Solvable potentials from below for a Morse-like well

A particle on the line has H = −d²/dx² + V with V = (1/4)e^(−3x) − 4e^(−2x) (ħ²/2m = 1). E₀ < E₁ < … are its levels. Bound the first levels from below, each by its own solvable potential, and enclose the spacing E₁ − E₀.

Bounds are rounded outwards (lower ones down, upper ones up). Percentages and bounds on E₁ − E₀ come from the rounded numbers as printed.

Put y = e^(−x) > 0, so that y′ = −y and V = y³/4 − 4y².

By the min–max principle, V ≥ V₀ + C everywhere puts each level at least C above the matching level of V₀. The best V₀ can differ for each n.

Level n = 0. The Morse potential V₀ = 49y²/36 − 511y/18 has levels eₙ = −(35/3 − n)² for n < 35/3, and a continuum from 0. Since
  V − V₀ + 4 = y³/4 − 193y²/36 + 511y/18 + 4 = (1/4)y(y − 54/5)² + (7/180)(y − 10)² + y/150 + 1/9 ≥ 0
min–max gives E₀ ≥ −1225/9 − 4 = −1261/9.

Level n = 1. The Morse potential V₀ = y² − 23y has levels eₙ = −(11 − n)² for n < 11, and a continuum from 0. Since
  V − V₀ + 41/2 = y³/4 − 5y² + 23y + 41/2 = (1/4)y(y − 31/3)² + (1/6)(y − 133/12)² + 23/864 ≥ 0
min–max gives E₁ ≥ −100 − 41/2 = −241/2.

Level n = 2. The Morse potential V₀ = y² − 25y has levels eₙ = −(12 − n)² for n < 12, and a continuum from 0. Since
  V − V₀ = y³/4 − 5y² + 25y = (1/4)y(y − 10)² ≥ 0
min–max gives E₂ ≥ −100.

Upper bounds. The eigenvalues of H on any two-dimensional subspace, its Ritz values, lie above E₀ and E₁ in turn. Take φ = y¹⁹ e^(−2y) and the orthogonal χ = (y − 19/2)φ. Matrix elements are taken as (g, Hh) = ∫(g′h′ + Vgh). Averaging over the normalized φ², ⟨yⁿ⁺¹⟩/⟨yⁿ⟩ = (n + 38)/4, so ⟨y⟩ = 19/2, ⟨y²⟩ = 741/8, ⟨y³⟩ = 3705/4, ⟨y⁴⟩ = 151905/16 and ⟨y⁵⟩ = 3190005/32. Then
  (φ, Hφ) = ⟨y³/4 − 76y + 361⟩ = 3705/16 − 722 + 361 = −2071/16
  (φ, Hχ) = ⟨y⁴/4 − 19y³/8 − 78y² + 1102y − 6859/2⟩ = 151905/64 − 70395/32 − 28899/4 + 10469 − 6859/2 = −741/64
  (χ, Hχ) = ⟨y⁵/4 − 19y⁴/4 − 919y³/16 + 1882y² − 14079y + 130321/4⟩ = 3190005/128 − 2886195/64 − 3404895/64 + 697281/4 − 267501/2 + 130321/4 = −28975/128
  ‖χ‖² = ⟨y² − 19y + 361/4⟩ = 741/8 − 361/2 + 361/4 = 19/8
The Ritz values solve (E + 2071/16)(E + 1525/16) = 28899/512, so E₀ ≤ −899/8 − √((273/16)² + 28899/512) < −131.0 and E₁ ≤ −899/8 + √((273/16)² + 28899/512) < −93.7.

So −140.2 ≤ E₀ ≤ −131.0 and −120.5 ≤ E₁ ≤ −93.7, which gives 10.5 ≤ E₁ − E₀ ≤ 46.5. Numerically (not certified) the levels are −131.09, −94.15 and −63.02, so the lower bounds −140.2, −120.5 and −100.0 miss by 25%, 71% and 100% of the first spacing.